An acceptor in a spherical valence band without spin–orbit coupling

The Luttinger parameters are γ₁ = 1 and γ₂ = γ₃ = 0.4. With spin-1 matrices J, in effective atomic units, H = 1.3p² − 1.2(p·J)² − 1/r. Enclose E, the second level with total angular momentum F = 1 and even parity, in the 3D continuum.

Bounds are rounded outwards (lower ones down, upper ones up), and each ε up to which W ≥ 0 is proved is rounded down. Gaps and percentages come from the printed numbers.

The bands' inverse masses are 0.2 and 2.6. The kinetic energy is ½p·Gp for a 9×9 matrix G, whose symmetric choice has eigenvalues −1 (×3), 1.4 (×5) and 5. The momenta commute, so 1.2iε_abc J_c can be added to G_ab for free, which makes them 0.2 (×8) and 7.4.

The kinetic energy is at least 0.1p², and the sector's second Coulomb level has n = 2, so E ≥ −1/(2·0.2·2²) ≥ −0.6250.

To prove E ≥ ε, show that H − ε has at most one negative eigenvalue. For a share t of the kinetic energy, write H − ε = [t(p² + λ²)/2 − 1/r] + W. The bracket is diagonal in the Sturmians, which are Coulomb functions with the common exponent λ and ⟨1/r⟩ = 1. Its entries are tλn − 1, with n = radial nodes + ℓ + 1, so only the first few are negative. W is a sum of squares ‖Xψ‖². Projecting each Xψ on a few Sturmians can only lower it, and leaves a finite matrix (Bazley–Fox).

Take t = 0.19, λ = 2.25 and ε = −0.481, so that W = ½p·(G − 0.19)p + 0.0000625. Drop the last term, which is positive. Let c₁ to c₁₀ be ψ's coefficients on (nℓ) = 1s, 2s, 3s, 3d, 4s, 4d, 5s, 5d, 6s, 6d. The bracket is nonnegative on all others, and on these it gives
  −0.5725c₁² − 0.145c₂² + 0.2825c₃² + 0.2825c₄² + 0.71c₅² + 0.71c₆² + 1.1375c₇² + 1.1375c₈² + 1.565c₉² + 1.565c₁₀².
Projected on n ≤ 5, the term in p·(G − t)p adds
  0.8852(c₁ + (31√2/68)c₂ − (3√3/34)c₃ + 2.363c₄ − (4/17)c₅ + 1.286c₆ − (5√5/34)c₇ + 0.8593c₈ − (5√6/68)c₉ + 0.4210c₁₀)²
  + 1.246(c₂ + (25√6/93)c₃ − 0.2908c₄ − (8√2/31)c₅ + 1.995c₆ − (5√10/31)c₇ + 1.333c₈ − (5√3/31)c₉ + 0.6529c₁₀)²
  + 1.470(c₃ − (16√5/81)c₄ + (3√3/10)c₅ − (8√30/135)c₆ − (√15/5)c₇ + 2.024c₈ − (3√2/10)c₉ + 0.9916c₁₀)²
  + 0.09985(c₄ + 0.3922c₆ − 0.04302c₈ − 0.02108c₁₀)²
  + 1.367(c₅ − (16√10/81)c₆ − (√6/3)c₉ + 1.908c₁₀)²
  + 0.1125(c₆ + 0.4468c₈ − 0.05375c₁₀)²
  + 0.1119(c₈ + (√6/4)c₁₀)²
  + 0.06681(c₁₀)².
The sum has the diagonal 0.313, 1.47, 2.31, 5.72, 2.69, 7.95, 2.44, 10.2, 2.87, 8.78. Eliminating c₁₀ down to c₁ gives the pivots 8.78, 1.81, 7.88, 1.29, 6.47, 0.988, 4.96, 0.483, 0.018, −0.524. With only one negative pivot, E ≥ −0.481.

Now every square is projected on n ≤ N + 1. The upper bound is Rayleigh–Ritz's on n ≤ N, with its own λ, and both are checked in interval arithmetic.
N | functions | λ | t | lower | upper | gap/binding | seconds, given λ
2 | 2 | 2.2 | 0.198 | −0.489 | −0.12 | 0.82 | 0.04
3 | 4 | 2.2 | 0.198 | −0.486 | −0.18 | 0.68 | 0.04
5 | 8 | 2.2 | 0.19 | −0.464 | −0.421 | 0.095 | 0.04
7 | 12 | 2.2 | 0.188 | −0.4573 | −0.4435 | 0.031 | 0.04
10 | 18 | 2.2 | 0.187 | −0.4542 | −0.4507 | 0.0077 | 0.04
14 | 26 | 2.2 | 0.187 | −0.45313 | −0.45191 | 0.0027 | 0.05
20 | 38 | 2.2 | 0.187 | −0.45266 | −0.452275 | 8.5e-4 | 0.06
28 | 54 | 2.2 | 0.186 | −0.45248 | −0.452340 | 3.1e-4 | 0.07
40 | 78 | 2.2 | 0.186 | −0.452403 | −0.4523561 | 1.0e-4 | 0.1
56 | 110 | 2.2 | 0.186 | −0.452376 | −0.4523586 | 3.8e-5 | 0.2
80 | 158 | 2.2 | 0.186 | −0.4523652 | −0.4523592 | 1.3e-5 | 0.3
The binding energy obeys 0.4523592 ≤ −E ≤ 0.4523652, and relative gaps use its lower end. The earlier lower bounds fall short of the best upper one by 38% (heaviest mass) and 6.3% (the worked projection).

At N = 80 and λ = 2.2, a small t leaves more Sturmians with tλn < 1, and a large t makes W ≥ 0 fail sooner:
t | 1/(tλ) | W ≥ 0 is proved up to ε = | lower
0.02 | 22.7 | −0.0484 | −0.45258
0.05 | 9.09 | −0.1210 | −0.452420
0.1 | 4.55 | −0.2420 | −0.452383
0.186 | 2.44 | −0.4502 | −0.4523652
0.19 | 2.39 | −0.4598 | −0.45981

The best Ritz function's moments (uncertified) are ⟨1/r⟩ ≈ 0.905, ⟨r⟩ ≈ 1.73 and ⟨p²⟩ ≈ 4.32. The weights of ℓ = 0 and 2 are 0.8031 and 0.1969.

Other levels, bounded the same way:
sector | level | lower | upper | level − E ≥ | ≤
F = 2, odd | 1 | −0.41346 | −0.41344 | 0.03889 | 0.03893
F = 3, even | 1 | −0.19435 | −0.19434 | 0.25800 | 0.25803
F = 1, even | 1 | −1.61424 | −1.61419 | −1.16189 | −1.16182

Varying a factor on γ₂ and γ₃:
factor | binding at least | at most
0.3 | 0.14091 | 0.14093
0.6 | 0.18974 | 0.18977
0.9 | 0.33022 | 0.33026
1 | 0.45235 | 0.45237